Casimir inequalities for the spin-(2, 3/2) Heisenberg sawtooth chain

Each cell n ∈ ℤ has spins aₙ and bₙ of lengths 2 and 3/2 (ħ = 1), and

H = Σₙ [aₙ·bₙ + bₙ·aₙ₊₁ + aₙ·aₙ₊₁].

Bound the ground-state energy per cell, e, in exact rationals by adding angular momenta.

Bounds and percentage ranges are rounded outwards (lower ends down, upper ends up), but a fraction's decimal after ≈ is rounded to the nearest. The gap and percentages come from the printed bounds.

Averaged over n, let x = ⟨aₙ·bₙ + bₙ·aₙ₊₁⟩/2 and y = ⟨aₙ·aₙ₊₁⟩, so that e = 2x + y. A block here is two groups of spins, with one coupling inside each and one between them. The pairs in a group of total length A add up to [A(A + 1) − Σs(s + 1)]/2, and groups of lengths A ≥ B have a scalar product in [−B(A + 1), AB]. A block's lowest level, averaged over its images under the lattice's symmetries, is a linear inequality on the means, and a linear program combines these.

Single bonds give x ≥ −9/2 and y ≥ −6, so e ≥ −9 − 6 = −15.

Blocks of three spins:
- (a₁ + b₁ + a₂)² ≥ 3/4 (spin ½ or more) puts its three pairs' sum at or above (3/4 − 2×6 − 15/4)/2, so 2x + y ≥ −15/2 (the last optimum had −15).
Then e = (2x + y) ≥ −15/2 = −7.5. An optimal point is x = −5/4, y = −5. Such blocks of four, five or six gain nothing in x and y alone.

Bring in the uncoupled p = ⟨bₙ·bₙ₊₁⟩, q = ⟨aₙ·bₙ₊₁ + bₙ·aₙ₊₂⟩/2 and r = ⟨aₙ·aₙ₊₂⟩, which must cancel in the end:
- With a₁ + a₂ of length 0, 1, 2, 3 or 4, 2 b₁·(a₁ + a₂) + a₁·a₂ is at least −6, −10, −12, −12 or −11, so 4x + y ≥ −12.
- With a₁ + b₁ + b₂ + a₃ of length 0, 1, 2, 3, 4, 5, 6 or 7, 2 a₂·(a₁ + b₁ + b₂ + a₃) + a₁·b₁ + a₁·b₂ + a₁·a₃ + b₁·b₂ + b₁·a₃ + b₂·a₃ is at least −39/4, −59/4, −75/4, −79/4, −79/4, −75/4, −67/4 or −55/4, so 6x + 4y + p + 2q + r ≥ −79/4.
- Of the 16 choices of length for a₁ + b₁ and b₂ + a₃, −5 (a₁ + b₁)·(b₂ + a₃) + 3 a₁·b₁ + 5 b₂·a₃ is least at (½, ½), (7/2, 5/2) and (7/2, 7/2), the first giving −5/4 − 27/2 − 45/2 = −149/4, so 8x − 5p − 10q − 5r ≥ −149/4.
Then e = (1/21)(4x + y) + (5/21)(6x + 4y + p + 2q + r) + (1/21)(8x − 5p − 10q − 5r) ≥ −4/7 − 395/84 − 149/84 = −148/21 ≈ −7.0476. An optimal point is x = −52/21, y = −44/21, p = −61/140, q = 3, r = −218/105.

All two-group blocks of up to six among seven consecutive spins (ordered a₁, b₁, a₂, …), with 9 unknowns, stay at −148/21. The uncoupled p, q and r were picked with hindsight, by trying subsets of the means in this program's certificate.

From above, take products of blocks in which two groups at full length are coupled to their least total spin. The projection theorem gives the moments, and a bond between blocks has their product. Periods of 1, 2, 3 and 4 cells were searched.
- Single spins, repeated every two cells: point a₁, b₂ up and b₁, a₂ down. Then x = (−2×3 + 2×3)/4 = 0 and y = −4, so e ≤ −4.
- Pairs, repeated every two cells: couple a₁ with b₁ to total spin ½, pointing up, so that ⟨a₁·b₁⟩ = −9/2, ⟨aᶻ₁⟩ = 1 and ⟨bᶻ₁⟩ = −1/2; likewise a₂ with b₂, pointing down. Then x = (−2×9/2 + 2×1/2)/4 = −2 and y = −1, so e ≤ −5.
- Up to five spins: nothing lower was found.

Numerically, locally translation-invariant density matrices on 6 spins certify e ≥ −6.591 (3 s for the best cluster tried), and a matrix-product state of bond dimension 32 certifies e ≤ −6.468 (2 s). The gap between the rational bounds −148/21 and −5 is 2.05, about 32% of |e| ≈ 6.468. By the numerical bounds, the rational lower bound's own error is 22 to 29% of that gap.

The matrix-product state has x = −1.846, y = −2.776, p = 0.221, q = 1.015 and r = 1.006 (uncertified). Its excess over −148/21 is the sum of each inequality's slack times its multiplier:

inequality | slack | multiplier | product
4x + y ≥ −12 | 1.840 | 1/21 | 0.088
6x + 4y + p + 2q + r ≥ −79/4 | 0.827 | 5/21 | 0.197
8x − 5p − 10q − 5r ≥ −149/4 | 6.197 | 1/21 | 0.295

These products, from the rounded means, add up to 0.580.

With coupling J on the y bonds, e = 2x + Jy. Keep to coupled pairs. Other blocks then matter too:
- b₁·(a₁ + a₂) ≥ −3/2×(4 + 1), so x ≥ −15/4.
- With a₁ + a₂ of length 0, 1, 2, 3 or 4, 8 b₁·(a₁ + a₂) + 3 a₁·a₂ is at least −18, −35, −45, −48 or −48, so 16x + 3y ≥ −48.
- a₂·(a₁ + a₃) ≥ −2×(4 + 1), so y ≥ −5.

J | optimal x, y | e ≥
0 to 3/8 | −15/4, 4 | −15/2 + 4J
3/8 to 1/2 | −3, 0 | −6
1/2 to 1 | −9/4, −3 | −9/2 − 3J
1 to 4 | −5/4, −5 | −5/2 − 5J